A particle in an undecomino

A · · ·
B C D ·
E F G H
I J · K

A to K are unit squares. Bound the lowest eigenvalue λ of the continuum −∇² in the lettered region, with ψ = 0 on its walls. How much does λ rise when one square is removed?

Bounds, including those on each rise, are rounded outwards (lower ones down, upper ones up). Gaps and rises come from the printed bounds.

Enlarging the region lowers λ, so the enclosing 4×4 box gives λ ≥ π²(1/16 + 1/16) ≥ 1.233. Rounding it into a disc of the same area 11 also lowers it (Faber–Krahn), so λ ≥ 2.4048²π/11 ≥ 1.651. Along a wall-to-wall chord of length ℓ, the kinetic energy is at least π²/ℓ² per unit probability. Summed over the axis-parallel chords through a point, 1/ℓ² is 1/16 + 1/16 = 1/8 in E; 1/16 + 1/9 = 25/144 in B and F; 1/9 + 1/9 = 2/9 in C; 1/16 + 1/4 = 5/16 in G, H and I; 1/9 + 1/4 = 13/36 in D and J; 1/16 + 1 = 17/16 in A; and no less in K. So λ ≥ π²/8 ≥ 1.233.

The inscribed 3×2 rectangle BCDEFG gives λ ≤ 13π²/36 ≤ 3.565. A better trial state mixes the normalized ground states of three rectangles, each extended by zero: u₁ on BCDEFG (3×2, level 3.565), u₂ on BCEFIJ (2×3, level 3.565) and u₃ on EFGH (4×1, level 10.49). Where they overlap, (∫uᵢuⱼ, ∫∇uᵢ·∇uⱼ) is (0.656, 1.44) for u₁u₂; (0.534, 1.65) for u₁u₃; (0.429, 0.737) for u₂u₃. These are rounded to the safe side, and ψ = 10u₁ + 10u₂ + u₃ has ∫ψ² ≥ 351.46 and ∫|∇ψ|² ≤ 1059.23, so λ ≤ 3.014.

Hersch's method gives each shared edge its own number p, and adds p∫ψ² over that edge to the energy on one side and −p∫ψ² on the other, which changes nothing in total. Each square then separates into intervals with these Robin coefficients at their ends (∞ at walls), and λ is at least the lowest square's level. The table gives each interval's two coefficients and its ground state, with rounded constants and coordinates measured within the square, and adds up the exact levels, each rounded down.

square | x ends: ground state | y ends: ground state | level ≥
A | (∞, ∞): sin(πx) | (−2.73, ∞): sinh(2.71(1−y)) | 9.869 − 7.321 = 2.548
B | (∞, −0.29): sin(1.36x) | (−0.41, 2.73): sin(0.815(1−y) + 0.29) | 1.851 + 0.663 = 2.514
C | (0.29, 0.52): cos(0.865x − 0.32) | (−0.33, ∞): sin(1.33(1−y)) | 0.747 + 1.761 = 2.508
D | (−0.52, ∞): sin(1.14(1−x)) | (−0.56, ∞): sin(1.10(1−y)) | 1.309 + 1.209 = 2.518
E | (∞, −0.43): sin(1.24x) | (0.68, 0.41): cos(0.992y − 0.60) | 1.527 + 0.984 = 2.511
F | (0.43, 1.07): cos(1.13x − 0.37) | (1.21, 0.33): cos(1.11y − 0.83) | 1.266 + 1.241 = 2.507
G | (−1.07, 1.92): sinh(0.975(1−x) + 0.56) | (∞, 0.56): sin(1.86y) | −0.951 + 3.470 = 2.519
H | (−1.92, ∞): sinh(1.82(1−x)) | (2.73, ∞): sin(2.42(1−y)) | −3.321 + 5.841 = 2.520
I | (∞, −0.39): sin(1.27x) | (∞, −0.68): sin(0.949y) | 1.622 + 0.900 = 2.522
J | (0.39, ∞): sin(1.79(1−x)) | (∞, −1.21): sinh(0.811y) | 3.189 − 0.658 = 2.531
K | (∞, ∞): sin(πx) | (∞, −2.73): sinh(2.71y) | 9.869 − 7.321 = 2.548

Hence λ ≥ 2.507, set by F. Subdividing tightens this. Each row below uses the optimal p on its grid for the lower bound, and Rayleigh–Ritz with piecewise biquadratic functions for the upper one. Graded parts grow as 1:3:5:… from both ends.

parts per side | numbers p | functions | lower | upper | gap/upper | time
1 | 13 | 27 | 2.513 | 2.693 | 6.7% | 8 ms
2 equal | 70 | 141 | 2.575 | 2.669 | 3.5% | 20 ms
4 equal | 316 | 633 | 2.616 | 2.661 | 1.7% | 40 ms
8 equal | 1336 | 2673 | 2.637 | 2.658 | 0.79% | 0.1 s
8 graded | 1336 | 2673 | 2.6458 | 2.6557 | 0.37% | 0.1 s
16 graded | 5488 | 10977 | 2.6525 | 2.6554 | 0.11% | 0.6 s

The certificate's 2.507 closes 85% of the gap between Faber–Krahn's 1.651 and the upper bound 2.6554.

Removing a square can only raise λ. The same method encloses the new level, here for seven of the squares, favouring the well-occupied ones, beside the (uncertified) probability that each held before. Rises are measured from [2.6525, 2.6554].

removed | probability | lower | upper | rise
B, which cuts off A | 7.8% | 3.615 | 3.630 | 36% to 37%
C | 18% | 4.453 | 4.463 | 67% to 69%
E | 17% | 4.255 | 4.268 | 60% to 61%
F | 36% | 7.816 | 7.854 | 194% to 197%
I | 4.1% | 3.148 | 3.156 | 18% to 19%
J | 5.5% | 3.342 | 3.347 | 25% to 27%
K | <0.1% | 2.652 | 2.658 | at most 0.21%